Extinction rate of branching run-and-tumble particles

Each site of an infinite chain is empty (0) or holds a particle (moving right, R, or left, L). Strings of adjacent sites change as follows:
R → 0 and L → 0 at rate 1 each
R0 → 0R and 0L → L0 at rate 1 each
R → L and L → R at rate 0.5 each
R0 → RR and 0L → LL at rate 0.25 each
RL → LR at rate 1.5
Bound the gap α above the empty state: the supremum of the rates at which the mean particle number decays exponentially from every finite start.

Bounds are rounded outwards (lower ones down, upper ones up). Percentages come from the printed bounds.

Let [w] count the occurrences of a pattern w, with * for any site, and let a prime denote the expected rate of change. Empty sites can be eliminated, as in [R0] = [R] − [RL] − [RR]. Then
[L]′ = −1.25[L] + 0.5[R] − 0.25[LL] − 0.25[RL]
[R]′ = 0.5[L] − 1.25[R] − 0.25[RL] − 0.25[RR]
[LL]′ = 0.25[L] − 4.25[LL] + 0.5[LR] + 0.25[RL] + 1.25[L*L] − 0.25[LLL] + 0.25[LRL] − 0.5[RLL]
[RL]′ = 0.5[LL] − 4.5[RL] + 0.5[RR] + 2.5[R*L] − [RLL] − [RRL]
[RR]′ = 0.25[R] + 0.5[LR] + 0.25[RL] − 4.25[RR] + 1.25[R*R] + 0.25[RLR] − 0.5[RRL] − 0.25[RRR]

Lower bounds. These equations need not close. It is enough to find a combination F, at least a multiple of the particle number, with F′ ≤ −γF in every finite configuration; then α ≥ γ.
- F = [L] + [R] has F′ = −0.75[L] − 0.75[R] − 0.25[LL] − 0.5[RL] − 0.25[RR]. On the configurations R, L, RR, RL, LR, LL, −F′/F is 0.75, 0.75, 0.88, 1.00, 0.75, 0.88. In general −F′ − 0.75F = 0.25[RR] + 0.5[RL] + 0.25[LL] ≥ 0, so α ≥ 0.75.
- F = 15[L] + 15[R] − [LL] − 2[RL] − [RR] = 14[R] + 14[L] + [0L] + [R0] has F′ = −11.5[L] − 11.5[R] − 0.5[LL] − [LR] + [RL] − 0.5[RR] − 1.25[L*L] + 0.25[LLL] − 0.25[LRL] − 5[R*L] − 1.25[R*R] + 2.5[RLL] − 0.25[RLR] + 2.5[RRL] + 0.25[RRR]. On the configurations R, L, RR, RL, LR, LL, −F′/F is 0.77, 0.77, 0.81, 0.79, 0.80, 0.81. In general −F′ − 0.76F = 0.1[R] + 0.1[L] + 1.26[RR] + 0.52[RL] + [LR] + 1.26[LL] + 1.25[R0R] + 5[R0L] + [RRR] + 2.5[RRL] + 1.5[RLR] + 2.5[RLL] + 1.25[L0L] + 1.5[LRL] + [LLL] ≥ 0, so α ≥ 0.76.

Upper bounds. Ending the process once its particles span more than 2 sites only speeds the decay. The shapes R, L, RR, RL, LR, LL then have the generator G = [[−1.75,0.5,0.25,0,0,0], [0.5,−1.75,0,0,0,0.25], [2,0,−4.25,0.5,0.5,0], [1,1,0.5,−4.5,1.5,0.5], [1,1,0.5,0,−5.5,0.5], [0,2,0,0.5,0.5,−4.25]]. The vector f = (13, 13, 11, 14, 8, 11) has −Gf = (13.5, 13.5, 9.75, 14, 7, 9.75) ≤ 1.04f, so α ≤ 1.04. Widths 1, 2, 3, 5, 7 with f optimized give 1.25, 1.03, 0.911, 0.825, 0.798 (the last in 2 s).

An F with F′ ≥ −γF likewise gives α ≤ γ. Linear programs over the patterns up to each length, verified in integers, give:
length | α ≥ | α ≤ | seconds
1 | 0.750 | 1.00 | 0.2
2 | 0.774 | 0.910 | 0.2
3 | 0.779 | 0.856 | 0.3
4 | 0.780 | 0.825 | 0.7
5 | 0.780 | 0.808 | 7

So 0.780 ≤ α ≤ 0.798, a width of 2.3% of the upper bound. Counts of single sites reach 94% of the upper bound.